Error bounds on the dipole moment μ_z of cyclopentadienethione

Cyclopentadienethione, C₅H₄S, is the planar ring C(S)–CH–CH–CH–CH, numbered 1 to 5 in that order, with S6 on C1. The ring atoms lie on a circle in the yz plane, with z pointing from its centre to C1 and numbers increasing from +z towards +y, and outside bonds are radial. Its bonds, and their symmetric copies, are C1–C2 = 1.48, C2–C3 = 1.36, C3–C4 = 1.48, C1–S6 = 1.63 and C–H = 1.09 Å. Ĥ is the Coulomb Hamiltonian of 6 π electrons (44 more are frozen) in 6 orbitals: π₁² π₂² π₃² of Hartree–Fock (RHF) in cc-pVDZ, and the 3 virtual π combinations closest to the STO-3G space. Its rounded integrals define a finite-basis problem, not the continuum one. Energies are in mEh, with totals counted from E(RHF) = −589.152 Eh. The Fock levels are π₁ −519 (23% on C1), π₂ −373 (51% on S6), π₃ −331 (33% each on C2 and C5), π₄ 67 (33% on S6), π₅ 330 (35% on C1) and π₆ 341 (33% each on C3 and C4). Percentages are uncertified weights of orbitals on atoms and, below, of vectors in excitations i → a of the RHF determinant (only the largest are listed).

ψ is the lowest of 95 ¹A₁ states (in C₂v), and A is the dipole moment μ_z, Σqz over all charges q, about the centre of nuclear charge (in D). Operators are projected on these states. Atomic orbitals are the valence STO-3G functions, projected on the active orbitals and Löwdin-orthogonalized. Enclose ⟨A⟩ in ψ from the means E, a and standard deviations σ, Δ of Ĥ, A in trial states φ: the normalized Møller–Plesset wavefunctions through a given order. A sharp floor under the second level may be used. Bounds are rounded outwards. Widths are taken from the printed bounds; other table entries, intermediate steps and diagnostics use unrounded values.

As an exception, ratios quoted in the text come from the printed numbers. Bounds on sin θ and the margin after ± are rounded up, and the worst-case cos θ down.

The one-electron matrix of A has the rounded eigenvalues −9.27, −2, 2.63, 2.65, 8.66, 8.71, and the frozen electrons add −12.20. Filling the unrounded ones from either end with 3 pairs gives A₋ = −29.5 ≤ A ≤ A₊ = 27.9. Shell by shell, RHF gives −12.197 (frozen electrons) + 2×2.610 (π₁) − 2×2.684 (π₂) + 2×4.690 (π₃) ≈ −2.96. The determinant's Δ² = 2×5.43² (π₂ → π₄) + 2×2.88² (π₃ → π₆) + 2×0.960² (π₁ → π₅) + 2×0.886² (π₁ → π₄) + … ≈ 8.89², and its σ² = 229² is 14% π₁ π₃ → π₄ π₆, 12% π₂² → π₄² and 11% π₁ π₂ → π₄ π₅. The second ¹A₁ level (26% π₁ → π₄), rounded down, is β = 208. A verified Cholesky factorization of Ĥ − β plus a rank-one term proves that only ψ lies below it (this step needs the whole matrix, and is not timed below).

Write ψ = φ cos θ + χ sin θ, with χ ⊥ φ. Any admixture of levels above β adds to the spread of φ's energy, so (Temple, Eckart) tan θ ≤ σ/(β − E), which for order 1 is 105.1/(208 + 59.0): at worst, sin θ = 0.3663 and cos θ = 0.9304. If B ⪰ 0 has mean b in φ, Cauchy–Schwarz gives ⟨B⟩ ≥ ⟨ψ|B|φ⟩²/b ≥ (b cos θ − Δ sin θ)²/b for a positive bracket (Weinhold). Here a = −2.92 and Δ = 7.841. For B = A + 29.5 the bracket is 26.58×0.9304 − 7.841×0.3663 = 21.86, so ⟨A⟩ ≥ −29.5 + 21.86²/26.58 ≈ −11.6. For B = 27.9 − A the bracket is 30.82×0.9304 − 7.841×0.3663 = 25.80, so ⟨A⟩ ≤ 27.9 − 25.80²/30.82 ≈ 7. Without Δ, the bound a ± (A₊ − A₋) sin θ = −2.92 ± 21.1 is 2.4 times as wide.

The same steps for each trial state, with the milliseconds taken to find it, give:
φ | dimension | ms | E | σ | a | Δ | sin θ ≤ | lower | upper
RHF | 1 | <0.1 | 0.0 | 229 | −2.96 | 8.89 | 0.741 | −24.8 | 21.5
order 1 | 31 | <0.1 | −59.0 | 105 | −2.92 | 7.84 | 0.367 | −11.6 | 6.3
order 2 | 89 | <0.1 | −71.7 | 56.9 | −2.70 | 7.36 | 0.200 | −6.6 | 1.4
order 3 | 95 | <0.1 | −75.1 | 32.7 | −2.56 | 7.11 | 0.115 | −4.6 | −0.5
order 4 | 95 | <0.1 | −76.1 | 18.8 | −2.48 | 6.99 | 0.0660 | −3.6 | −1.4
order 6 | 95 | 0.1 | −76.5 | 5.74 | −2.41 | 6.90 | 0.0202 | −2.71 | −2.12
order 8 | 95 | 0.2 | −76.6 | 1.56 | −2.40 | 6.88 | 0.00549 | −2.48 | −2.31

The RHF value, −2.964, is first excluded by order 6, and order 8 proves that correlation in this space raises ⟨A⟩ by 0.48 to 0.66 D. ⟨A⟩ is negative, as order 3 is the first to prove. The width at order 8 is 30% of 0.570, the distance from RHF's −2.964 to the uncertified true −2.394.

Diagonalization (uncertified) gives E₀ = −76.57 and ⟨A⟩ = −2.394, and locates the slack. For some of the trial states, the table compares the bound on sin θ that an exact E₀ would allow with the true value, and then shows what the error χ is made of and how much it changes ⟨A⟩:
φ | E − E₀ | Eckart's √((E − E₀)/(β − E₀)) | true sin θ | χ | cosine of χ and (A − a)φ | linear term, sin 2θ ⟨χ, Aφ⟩ | ⟨A⟩ − a
order 1 | 18 | 0.25 | 0.18 | 79% doubles | 0.20 | 0.54 | 0.53
order 2 | 4.9 | 0.14 | 0.093 | 64% doubles | 0.23 | 0.32 | 0.31
order 3 | 1.4 | 0.072 | 0.050 | 54% doubles | 0.24 | 0.17 | 0.17
order 4 | 0.43 | 0.039 | 0.026 | 47% doubles | 0.23 | 0.086 | 0.085
order 6 | 0.036 | 0.012 | 0.0072 | 40% doubles | 0.19 | 0.019 | 0.019

At order 2, the bound on sin θ is 2.2 times the truth: it allows for an error only 285 above E₀, while the root-mean-square excitation is 613. For order 2, (A − a)φ is 93% singles and χ mainly doubles, and taking the two as parallel overstates the linear term 4.3-fold.

With order 8's sin θ ≤ 0.00549, other observables are bounded too:
observable | range | RHF | a | Δ | lower | upper
π population of C5, the number of electrons in its atomic orbital, averaged over its C₂v images | [0, 2] | 1.0479 | 1.0331 | 0.395 | 1.0287 | 1.0375
electron repulsion, Σ1/r_ij over pairs of the 6 active electrons (in Eh) | [3.38, 5.34] | 3.8184 | 3.7004 | 0.265 | 3.6975 | 3.7034